Zero-energy scattering off a soft barrier

(a) In three dimensions H = −∇² + V (ħ²/2m = 1), with V = 6/r − 6 for r < 1 and V = 0 beyond. The regular zero-energy solution with ℓ = 0 has the radial part 1 − a/r outside. Enclose a.
(b) The regular zero-energy solution with ℓ = 1 has the radial part r(1 − a/r³) outside. The rest is as in (a).
(c) The regular zero-energy solution with ℓ = 2 has the radial part r²(1 − a/r⁵) outside. The rest is as in (a).

Bounds are rounded outwards (lower ones down, upper ones up). Gaps and percentages come from the rounded numbers as printed.

(a) Write that part as f. Then f + Kf = 1, where K takes each rⁿ in Vf to (n + 3 − rⁿ⁺²)/((n + 2)(n + 3)). K is positive for the product (f, g) = ∫Vfg r²dr, and a = (1, (1 + K)⁻¹1). The Born terms are mₖ = (1, Kᵏ1).

m₀ = (1, 1) = 3 − 2 = 1. As K ≥ 0, a ≤ 1.

K1 = 3 − 3r + r², so m₁ = (1, K1) = 9 − 12 + 6 − 6/5 = 9/5. Schwinger's a ≥ 2(1, g) − (g, (1 + K)g) with constant g gives a ≥ m₀²/(m₀ + m₁) = 1²/(14/5) = 5/14 > 0.357142.

m₂ = (K1, K1) = 27 − 54 + 99/2 − 126/5 + 7 − 6/7 = 241/70. The same step on m₀ − a = (1, K(1 + K)⁻¹1) gives a ≤ m₀ − m₁²/(m₁ + m₂) = 1 − (9/5)²/(367/70) = 701/1835 < 0.382017.

K²1 = 13/2 − 9r + 6r² − 2r³ + 3r⁴/10, so m₃ = (K1, K²1) = 117/2 − 132 + 147 − 507/5 + 459/10 − 474/35 + 12/5 − 1/5 = 233/35. With g spanned by 1 and K1, the matrix of 1 + K is M = [[14/5, 367/70], [367/70, 101/10]], and b = (m₀, m₁) gives a ≥ b·M⁻¹b = 5/14 + (−71/980)²/(3883/13720) = 7294/19415 > 0.375688.

m₄ = (K²1, K²1) = 507/4 − 637/2 + 414 − 1758/5 + 2099/10 − 3159/35 + 111/4 − 88/15 + 387/500 − 27/550 = 1490077/115500. Now the matrix of K + K² is M = [[367/70, 101/10], [101/10, 322711/16500]], and b = (m₁, m₂) gives a ≤ m₀ − b·M⁻¹b = 1 − [1134/1835 + (−127/5138)²/(613387/6055500)] < 0.375985.

So 0.375688 ≤ a ≤ 0.375985, a gap of 0.079% of a itself. Numerically (uncertified) a ≈ 0.3759509. On the same scale the lower bounds 0.357142 and 0.375688 miss it by 5.0% and 0.070%, and the upper bounds 1.000000, 0.382017 and 0.375985 by 166%, 1.6% and 0.0091%. The partial sums of the Born series Σ(−1)ᵏmₖ are 1.00, −0.800, 2.64, −4.01 and 8.89, and it diverges, since its terms have begun to grow.

(b) Write that part as rf. Then f + Kf = 1, where K takes each rⁿ in Vf to ((n + 5)/3 − rⁿ⁺²)/((n + 2)(n + 5)). K is positive for the product (f, g) = (1/3)∫Vfg r⁴dr, and a = (1, (1 + K)⁻¹1).

m₀ = (1, 1) = 1/2 − 2/5 = 1/10. As K ≥ 0, a ≤ 1/10 = 0.1.

K1 = 1 − 3r/2 + 3r²/5, so m₁ = (1, K1) = 1/2 − 1 + 7/10 − 6/35 = 1/35. Schwinger's a ≥ 2(1, g) − (g, (1 + K)g) with constant g gives a ≥ m₀²/(m₀ + m₁) = (1/10)²/(9/70) = 7/90 > 0.0777777.

m₂ = (K1, K1) = 1/2 − 8/5 + 43/20 − 3/2 + 27/50 − 2/25 = 1/100. The same step on m₀ − a = (1, K(1 + K)⁻¹1) gives a ≤ m₀ − m₁²/(m₁ + m₂) = 1/10 − (1/35)²/(27/700) = 149/1890 < 0.0788360.

K²1 = 3/5 − 3r/2 + 3r²/2 − 7r³/10 + 9r⁴/70, so m₃ = (K1, K²1) = 3/10 − 6/5 + 217/100 − 398/175 + 83/56 − 314/525 + 69/500 − 27/1925 = 863/231000. With g spanned by 1 and K1, the matrix of 1 + K is M = [[9/70, 27/700], [27/700, 3173/231000]], and b = (m₀, m₁) gives a ≥ b·M⁻¹b = 7/90 + (−1/700)²/(1/462) > 0.0787206.

So 0.0787206 ≤ a ≤ 0.0788360, a gap of 0.15% of a itself. Numerically (uncertified) a ≈ 0.07872461. On the same scale the lower bounds 0.0777777 and 0.0787206 miss it by 1.2% and 0.0051%, and the upper bounds 0.1000000 and 0.0788360 by 27% and 0.14%. The partial sums of the Born series Σ(−1)ᵏmₖ are 0.100, 0.0714, 0.0814 and 0.0777.

(c) Write that part as r²f. Then f + Kf = 1, where K takes each rⁿ in Vf to ((n + 7)/5 − rⁿ⁺²)/((n + 2)(n + 7)). K is positive for the product (f, g) = (1/5)∫Vfg r⁶dr, and a = (1, (1 + K)⁻¹1).

m₀ = (1, 1) = 1/5 − 6/35 = 1/35. As K ≥ 0, a ≤ 1/35 < 0.0285715.

K1 = 3/5 − r + 3r²/7, so m₁ = (1, K1) = 3/25 − 48/175 + 3/14 − 2/35 = 1/350. Schwinger's a ≥ 2(1, g) − (g, (1 + K)g) with constant g gives a ≥ m₀²/(m₀ + m₁) = (1/35)²/(11/350) = 2/77 > 0.0259740.

m₂ = (K1, K1) = 9/125 − 234/875 + 57/140 − 166/525 + 153/1225 − 54/2695 = 311/808500. The same step on m₀ − a = (1, K(1 + K)⁻¹1) gives a ≤ m₀ − m₁²/(m₁ + m₂) = 1/35 − (1/350)²/(2621/808500) = 478/18347 < 0.0260534.

So 0.0259740 ≤ a ≤ 0.0260534, a gap of 0.30% of a itself. Numerically (uncertified) a ≈ 0.02604879. On the same scale the lower bound misses it by 0.29%, and the upper bounds 0.0285715 and 0.0260534 by 9.7% and 0.018%. The partial sums of the Born series Σ(−1)ᵏmₖ are 0.0286, 0.0257 and 0.0261.